Three protons and four neutrons in the 0g9/2 shell with an attraction in J = 5 pairs alone: bounds on the lowest I = 3/2, T = 1/2 level

Three protons and four neutrons occupy one j = 9/2 orbit, a finite basis of 20 states. In MeV,
H = −n₅,
where n_J counts the pairs of angular momentum J = 0, …, 9 (isospin 1 for even J, 0 for odd). The lowest level thus has as many J = 5 pairs as its quantum numbers permit. Bound E, the lowest of the 32 levels with total spin I = 3/2 and isospin T = 1/2.

Bounds are rounded outwards (lower ones down, upper ones up), and the certificate's collected terms down. Gaps and percentages come from the printed numbers.

⟨H⟩ depends only on the mean n_J ≥ 0, so minimizing it under any conditions that every state obeys bounds E from below. There are 7·6/2 = 21 pairs, so E ≥ 21·(−1) = −21. Written as a sum over pairs, T² fixes Y = n₀ + n₂ + n₄ + n₆ + n₈ at T(T + 1)/2 + 3·7·5/8 = 27/2. Likewise I² fixes X = 2 n₁ + 6 n₂ + 12 n₃ + 20 n₄ + 30 n₅ + 42 n₆ + 56 n₇ + 72 n₈ + 90 n₉ at I(I + 1) + 7·5·j(j + 1) = 15/4 + 3465/4 = 870. These sum rules give −7.50, at n₅ = 15/2, n₆ = 109/10 and n₈ = 13/5.

The square of the rank-k multipole operator (k = 2, …, 9) can't be negative. Recoupled into pairs, it is G_k = 7 + 2 Σ R_k(J) n_J ≥ 0, with R_k(J) = −10(−1)^J{9/2 9/2 J; 9/2 9/2 k} (a 6j symbol). The isovector one (k ≥ 1) is G′_k = 21 + 2 (Σ_(J even) − 3 Σ_(J odd)) R_k(J) n_J ≥ 0. The SO(5) quasi-spin Casimir gives n₀ = [(7 − v)(19 − v)/4 + t(t + 1) − 3/4]/10 at seniority v and reduced isospin t. State counting allows (v, t) = (3, 3/2), (3, 1/2), (5, 3/2), (5, 1/2) and (7, 1/2), with n₀ = 19/10, 8/5, 1, 7/10 and 0, so n₀ ≤ 19/10.

Of these 18 inequalities the minimum violates four. Each step imposes the violated one that raises the bound most. Bounds come from the unrounded minima.
1. G₅ = 7 − (858 n₀ + 338 n₁ − 247 n₂ − 387 n₃ − 17 n₄ + 339 n₅ + 104 n₆ − 376 n₇ + 204 n₈ − 36 n₉)/429 is −2.81 there. Imposing G₅ ≥ 0 gives E ≥ −7.44, at n₂ ≈ 4.98, n₅ ≈ 7.43, n₇ ≈ 0.0661 and n₈ ≈ 8.52. In its place, G₂ (which was −8.8) would give no gain, G₆ (which was −0.91) would give no gain and G′₇ (which was −5.1) would give no gain.
2. G′₃ = 21 − (6006 n₀ − 13650 n₁ + 2093 n₂ + 1665 n₃ − 2429 n₄ + 8127 n₅ − 1120 n₆ − 4704 n₇ + 2940 n₈ + 5292 n₉)/3003 is −10.8 there. Imposing G′₃ ≥ 0 gives E ≥ −6.71, at n₂ ≈ 2.44, n₅ ≈ 6.70, n₆ ≈ 6.22, n₇ ≈ 0.798 and n₈ ≈ 4.84. In its place, G₄ (which was −0.50) would give −7.39.
3. G₂ = 7 + (66 n₀ + 58 n₁ + 43 n₂ + 23 n₃ + n₄ − 19 n₅ − 32 n₆ − 32 n₇ − 12 n₈ + 36 n₉)/33 is −2.2 there. Imposing G₂ ≥ 0 gains nothing, but moves the minimum to n₂ ≈ 1.878, n₄ ≈ 2.723, n₅ ≈ 6.702, n₆ ≈ 2.740, n₇ ≈ 0.7982 and n₈ ≈ 6.159.
Now all 18 hold. For a certificate, subtract the conditions with rounded multipliers, collect terms, and give all 21 pairs the lowest coefficient:
H ≥ H − 0.3381 G₅ − 0.06762 G′₃ − 0.5385 (Y − 27/2) − 0.005675 (X − 870)
≥ 8.4202 + 0.2729 n₀ − 0.0524 n₁ − 0.7201 n₂ − 0.3357 n₃ − 0.7201 n₄ − 0.7201 n₅ − 0.7202 n₆ − 0.7201 n₇ − 0.7202 n₈ − 0.4200 n₉
≥ 8.4202 − 21·0.7202 ≥ −6.71.
Leaving out one group at a time, the linear program falls to −7.39 without the G′_k and to −7.05 without the odd-rank G_k, and can spare seniority or the even-rank G_k.

Trial states in this sector bound E from above. One of greatest G₂, with n_J ≈ 0.95, 0.77, 3.34, 1.22, 2.75, 1.25, 2.73, 0.76, 3.73, 3.50, gives E ≤ −1.25. The best I = 3/2, T = 1/2 vector in 1,487 determinants (0.2 s), with n_J ≈ 0.03, 0.40, 1.99, 0.61, 3.08, 4.03, 4.19, 0.98, 4.22, 1.47, gives E ≤ −4.02. The best vector's excess of 2.69 MeV over −6.71 comes from the certificate's terms (multiplier times value in the unrounded state), led by 0.3381·3.23 for G₅ (41%), 0.06762·9.02 for G′₃ (23%), 0.3002·1.47 for n₉ (16%), 0.6678·0.403 for n₁ (10%) and 0.3845·0.613 for n₃ (9%).

For O of the form a†a†a† (T1) or a†a†a (T2), the three-body terms of O†O + OO† ≥ 0 cancel, which leaves 49 matrix conditions on the n_J, of size ≤ 10. Another minimum of the linear program violates 19, above all T2 at rank 7/2 and isospin 1/2. That one implies 17 n₀ + 218 n₁ + 51 n₂ + 23 n₃ + 2 n₄ − 39 n₅ + 19 n₆ + 40 n₇ − 15 n₈ + 24 n₉ ≥ 0, where step 3 has −169, and this cut alone gives −6.48. With all 49, a minimum (uncertified) has n_J ≈ 0.00, 0.32, 2.52, 0.39, 2.19, 5.04, 3.04, 1.32, 5.75, 0.43.
conditions | E ≥ | gap | time
sum rules | −7.50 | 138% | <1 ms
linear program | −6.71 | 107% | 3 ms
+ T1 | −6.71 | 107% | 40 ms
+ T2 | −5.05 | 41% | 0.1 s
Gaps to the upper bound are shares of the 2.52 MeV of binding below −1.50, the mean energy of all T = 1/2 states. So −5.05 ≤ E ≤ −4.02 MeV, with the lower bound from the T2 row, whose own certificate isn't printed.

Adding ⟨H⟩ ≤ −4.02 and extremizing each n_J encloses its mean in the true lowest state.
J | linear program | + T1, T2
0 | 0.00 to 1.90 | 0.00 to 1.25
1 | 0.00 to 2.38 | 0.00 to 1.62
2 | 0.00 to 6.82 | 0.31 to 4.64
3 | 0.00 to 3.48 | 0.00 to 2.37
4 | 0.00 to 9.06 | 0.47 to 6.33
5 | 4.02 to 6.71 | 4.02 to 5.05
6 | 0.00 to 11.49 | 0.98 to 7.31
7 | 0.00 to 3.48 | 0.00 to 3.48
8 | 0.00 to 8.82 | 1.25 to 7.37
9 | 0.00 to 3.48 | 0.00 to 3.14
An average state of this isospin has n₅ = 1.5, so the lowest one has at least 2.6 times as many J = 5 pairs.